A Delsarte–Yudin test of the cross-polytope in 7 dimensions as a ground state of −r on S⁶

N = 14 classical particles lie on the unit sphere in ℝ⁷, and r is the chord between two. The energy E sums −r over all 91 pairs, and E₀ is its minimum. The candidate is the vectors in ℝ⁷ with 1 entry ±1 and any others 0, normalized.

Bounds are rounded outwards (lower ones down, upper ones up).

A vector that shares j nonzero positions with a given one, i of them with the opposite sign, can be chosen in C(1, j) C(j, i) C(6, 1 − j) 2^(1 − j) ways, and the inner product is j − 2i.

With t = x·y = 1 − r²/2, a pair has f(t) = −(2 − 2t)^(1/2). The zonal polynomials of S⁶ are P₁ = t, P₂ = (7t² − 1)/6, P₃ = (3t³ − t)/2, P₄ = (33t⁴ − 18t² + 1)/16, … Decimals are calculated from unrounded values, and then rounded.
t | partners n | f | P₂ | P₃ | P₄
−1 | 1 | −2 | 1 | −1 | 1
0 | 12 | −1.41421356 | −1/6 | 0 | 1/16
So E/N = ½ Σ n f = −9.4852814. The candidate's structure factors S_k = 1 + Σ n P_k are S₁ = 0, S₂ = 0, S₃ = 0, S₄ = 11/4, so it's a 3-design. Any configuration's S_k are sums of squares, and for h = Σ c_k P_k,
2E/N = 14c₀ − h(1) + Σ n (f − h) + Σ_(k≥1) c_k S_k.
A bound needs h ≤ f and c₁, c₂, … ≥ 0.

Equality needs h to touch f at each of the candidate's values of t, tangentially except at −1. That takes degree 2, which the design's strength covers. The divided differences of f at −1, 0, 0 are
order 0: −2, −1.41421356, −1.41421356
order 1: 0.585786438, 0.707106781
order 2: 0.121320344
Newton's products expand as
t + 1 = 1 + P₁
(t + 1)t = 1/7 + P₁ + (6/7) P₂
So h = −1.39688208 + 0.707106781 P₁ + 0.103988866 P₂. The slack f − h = (t + 1)t² f⁽³⁾(ξ)/6 is nonnegative, like every derivative of f.

Hence E₀/N ≥ (14c₀ − h(1))/2 ≈ (14 × (−1.39688208) − (−0.5857864))/2. Both slack sums vanish exactly on the candidate, so it is a ground state, and −9.485282 ≤ E₀/N ≤ −9.485281. Newton's products have no negative coefficient on P₁, P₂, …, so the proof works for every f with nonnegative derivatives: the candidate is universally optimal in Cohn and Kumar's sense.

Lower degrees give −9.540 (degree 1, contacts at −0.077).